Closed-walk bounds for the Γ-matrix Kitaev model on the pendant-spin hyperoctagon lattice, K = (1, 2)

Spins 3/2, each with five anticommuting Hermitian matrices Γ that square to 1, sit on the infinite hyperoctagon lattice with one extra site hanging from every site. Its 3D cell has eight sites (A1 to A4, B1 to B4), and A3(0,1,0) is A3 shifted by (0,1,0) cells. Each cell's ten bonds form two symmetry classes:
class 1, K₁ = 1: A1–A2, A1–A3(0,1,0), A1–A4(−1,0,−1), A2–A3, A2–A4(−1,0,0), A3–A4 (making a connected net)
class 2, K₂ = 2: A1–B1, A2–B3, A3–B2, A4–B4 (to the pendant sites, making dimers)
A site uses a different Γ for each of its bonds in H = Σ K ΓᵢΓⱼ. Bound the ground-state energy per site, e, without assuming a flux sector.

Bounds are rounded outwards (lower ones down, upper ones up). Gaps come from the printed bounds.

Kitaev's mapping turns H into free Majorana fermions with conserved bond signs uᵢⱼ = −uⱼᵢ = ±1. For the best signs, e = −⟨|ε|⟩/2, averaged over the eigenvalues ε of Mᵢⱼ = iKuᵢⱼ. Row sums show |ε| ≤ 5. The moments μₙ = ⟨εⁿ⟩ count closed walks, and odd loops cancel against their reverses. Let w₁, w₂ be the mean product of iu around these loops, from −1 (π flux) to 1:
w₁: A1–A2–A3–A4–A2(1,0,0)–A1(1,0,0)–A4(0,0,−1)–A3(0,0,−1)–A2(0,0,−1)–A4(−1,0,−1), six decagons a cell
w₂: A1–A3(0,1,0)–A4(0,1,0)–A1(1,1,1)–A2(1,1,1)–A3(1,1,1)–A1(1,0,1)–A4–A2(1,0,0)–A1(1,0,0)–A4(0,0,−1)–A3(0,0,−1)–A2(0,0,−1)–A4(−1,0,−1), six 14-site loops a cell
With ΣK² = 7 at A1 and 4 at B1,
  μ₂ = 11/2
  μ₄ = 95/2
  μ₆ = 1007/2
  μ₈ = 11711/2
  μ₁₀ = 143231/2 + 15w₁
  μ₁₂ = 1808639/2 + 1080w₁
  μ₁₄ = 23354111/2 + 44100w₁ + 21w₂

Cauchy–Schwarz gives e ≥ −√μ₂/2 ≥ −1.1727. An even polynomial that touches t = |ε| from above at 3/2 and 7/2 uses more:
  53361 + 36892t² − 2192t⁴ + 64t⁶ − 84000t = (2t − 3)²(2t − 7)²(121 + 40t + 4t²) ≥ 0.
Averaging gives 84000⟨|ε|⟩ ≤ 184371 for any flux. So e ≥ −61457/56000 > −1.0975.

For a trial sector, take u = 1 along each bond as listed, but −1 on A1–A2, repeated in every cell. Then w₁ = 1 and w₂ = 1, and this sector has μ₄ = 95/2 and μ₆ = 1007/2. Hölder's inequality gives e ≤ −√(μ₂³/μ₄)/2 ≤ −0.9357, and polynomials under |ε| of degree 8, 12, 16, 20 and 32 give −1.0469, −1.0747, −1.0840, −1.0861 and −1.0874. An uncertified band sum is −1.0875.

Any even polynomial above |ε| on [0, 5] bounds e from below once every loop is given its worst flux. A linear program picks one of each degree, and Sturm's theorem checks it. The last two columns describe the uncertified optimum, and unlike the others use that two loops' signs can fix a third's.
degree | loop types | e ≥ | relative gap to −1.0874 | touches at t | w₁, w₂
2 | 0 | −1.1727 | 7.8% | 2.3 | –
4 | 0 | −1.1361 | 4.5% | 2.1, 5.0 | –
6 | 0 | −1.0965 | 0.84% | 1.6, 3.4 | –
8 | 0 | −1.0938 | 0.59% | 1.6, 3.3, 5.0 | –
10 | 1 | −1.0892 | 0.17% | 1.4, 2.7, 3.6 | 1
12 | 1 | −1.0887 | 0.12% | 1.4, 2.6, 3.6, 5.0 | −0.33
14 | 2 | −1.0879 | 0.046% | 1.3, 2.3, 3.3, 3.8 | 1, 1
16 | 5 | −1.0879 | 0.046% | 1.3, 2.2, 3.2, 3.7, 5.0 | 1, 1
18 | 13 | −1.0876 | 0.018% | 1.2, 1.9, 2.7, 3.4, 3.8 | 0.68, 1
20 | 22 | −1.0876 | 0.018% | 1.2, 1.9, 2.7, 3.4, 3.8, 5.0 | 0.46, 1

The best lower bound is the table's entry for degree 18, from a separate polynomial that isn't printed. So −1.0876 ≤ e ≤ −1.0874.